Freezing one spin at a time: a lower bound for an 11-site piece of the triangular lattice in the Hubbard model

The sites, with one orbital each, lie on a triangular grid:

   1   2
 3   4   5   6
   7       8
 9  10      11

The 16 nearest-neighbour bonds are 1–2, 3–4–5–6, 9–10, 1–3, 1–4, 2–4, 2–5, 3–7, 4–7, 5–8, 6–8, 7–9, 7–10 and 8–11. The Hamiltonian is H = −t Σ hᵢⱼ + U Σ nᵢ↑nᵢ↓, where hᵢⱼ = Σσ (c†ᵢσ cⱼσ + h.c.) hops along a bond. Here t = 1 and U = 8, so energies are in units of t.

We bound E₀, the lowest energy of this finite lattice model with six electrons, from below using only 11×11 matrices.

Bounds are rounded outwards (lower ones down, upper ones up), unless marked “about”. Gaps and percentages come from the printed numbers.

The one-electron levels are −3.411, −2.246, −1.699, −0.516, −0.100, 0.443, 1, 1.335, 1.540, 1.568 and 2.086, so six free electrons close a shell below a gap of 1.183. Minimizing the one-body part and the interaction separately gives about −14.71. From above, the best determinant found, which breaks spin symmetry with |n↑ − n↓| up to 0.58, gives −8.994 and a Lanczos vector of spin 0 over 27,225 determinants gives E₀ ≤ −11.229, a correlation energy of 2.235.

Every multiplet has a state with three electrons of each spin. Write H = H↑ + H↓, where H↑ has the up spins' one-body terms and half of the interaction. The down electrons don't move in H↑ (a Falicov–Kimball model), so its minimum is found by freezing them on three sites, raising those by 4, and filling the lowest three levels. H↓ has the same minimum. There are 165 patterns, in 129 symmetry classes, and all were bounded in interval arithmetic in <0.01 s. These are the lowest eight and the highest two. A bond is cut if just one of its ends holds a frozen electron.

frozen on | equivalent patterns | bonds cut | moving electrons there | energy ≥
{1, 3, 11} | 1 | 5 | 0.10 | −6.3204
{2, 3, 11} | 1 | 7 | 0.13 | −6.3087
{1, 2, 11} | 1 | 5 | 0.10 | −6.3084
{2, 6, 11} | 1 | 6 | 0.12 | −6.2878
{3, 9, 11} | 2 | 6 | 0.12 | −6.2727
{3, 6, 11} | 1 | 6 | 0.12 | −6.2563
{9, 10, 11} | 1 | 3 | 0.07 | −6.2227
{2, 8, 11} | 1 | 5 | 0.11 | −6.2223
{4, 5, 8} | 1 | 8 | 0.28 | −5.0397
{5, 7, 8} | 1 | 9 | 0.27 | −5.0018

With {1, 3, 11} frozen, the filled levels are −2.944, −2.114 and −1.262, and the next is 0.282. Before rounding, the filled levels add up to the table's first energy, so E₀ ≥ 2×(−6.3204) = −12.6408. That closes 59% of the distance from −14.71 to the upper bound and leaves 63% of the correlation energy.

Nothing yet makes the frozen and the moving electrons share one density, as the two spins do at Sᶻ = 0 in any multiplet. Adding Σ wᵢ(nᵢ↑ − nᵢ↓) to H↑ and subtracting it from H↓ leaves H unchanged, and keeps the halves mirror images. A moving electron now pays wᵢ and a frozen one −wᵢ. The table gives mean densities per spin and site for the pattern above, each rounded on its own, and tuned values of w, with w₁ = 0.

equivalent sites | frozen | moving | trial state | w
1 | 1 | 0.05 | 0.26 | 0
2 | 0 | 0.33 | 0.25 | −0.08
3 | 1 | 0.04 | 0.22 | −0.08
4 | 0 | 0.44 | 0.28 | 0.16
5 | 0 | 0.35 | 0.28 | 0.09
6 | 0 | 0.35 | 0.27 | −0.16
7 | 0 | 0.37 | 0.32 | 0.13
8 | 0 | 0.41 | 0.30 | 0.08
9, 10 | 0 | 0.32 | 0.31 | −0.08
11 | 1 | 0.01 | 0.19 | −0.37

lowest patterns now | bonds cut | filled levels' sum ≥ | Σw over the pattern | energy ≥
{3, 5, 6} | 7 | −6.0135 | −0.15 | −5.8635
{7, 9, 10} | 2 | −5.8920 | −0.03 | −5.8620
{1, 2, 5} | 6 | −5.8490 | 0.01 | −5.8590
{2, 8, 11} | 5 | −6.2285 | −0.37 | −5.8585
{2, 5, 6} | 5 | −6.0057 | −0.15 | −5.8557
{2, 4, 5} | 6 | −5.6855 | 0.17 | −5.8555

So E₀ ≥ 2×(−5.8635) = −11.7270, and the gap shrinks by 65%, to 22% of the correlation energy. For other U and electron numbers N the same steps give:

U | N | a lowest pattern at w = 0 | bonds cut | E₀ ≥ | with tuned w | E₀ ≤ (determinant)
−4 | 6 | {4, 7, 8} | 10 | −20.498 | −20.193 | −18.500
0.5 | 6 | {2, 3, 11} | 7 | −14.472 | −14.308 | −14.271
2 | 6 | {2, 3, 11} | 7 | −13.886 | −13.316 | −12.966
4 | 6 | {2, 3, 11} | 7 | −13.322 | −12.472 | −11.261
16 | 6 | {9, 10, 11} | 3 | −12.151 | −11.239 | −7.628
8 | 2 | {11} | 1 | −6.814 | −6.271 | −5.820
8 | 4 | {9, 10} | 2 | −10.902 | −10.187 | −8.776
8 | 8 | {1, 6, 9, 11} | 8 | −11.399 | −10.785 | −7.718
8 | 10 | {1, 4, 6, 7, 9} | 10 | −7.821 | −7.704 | −5.126
8 | 12 | {1, 2, 4, 5, 7, 8} | 8 | −0.291 | 0.445 | 3.326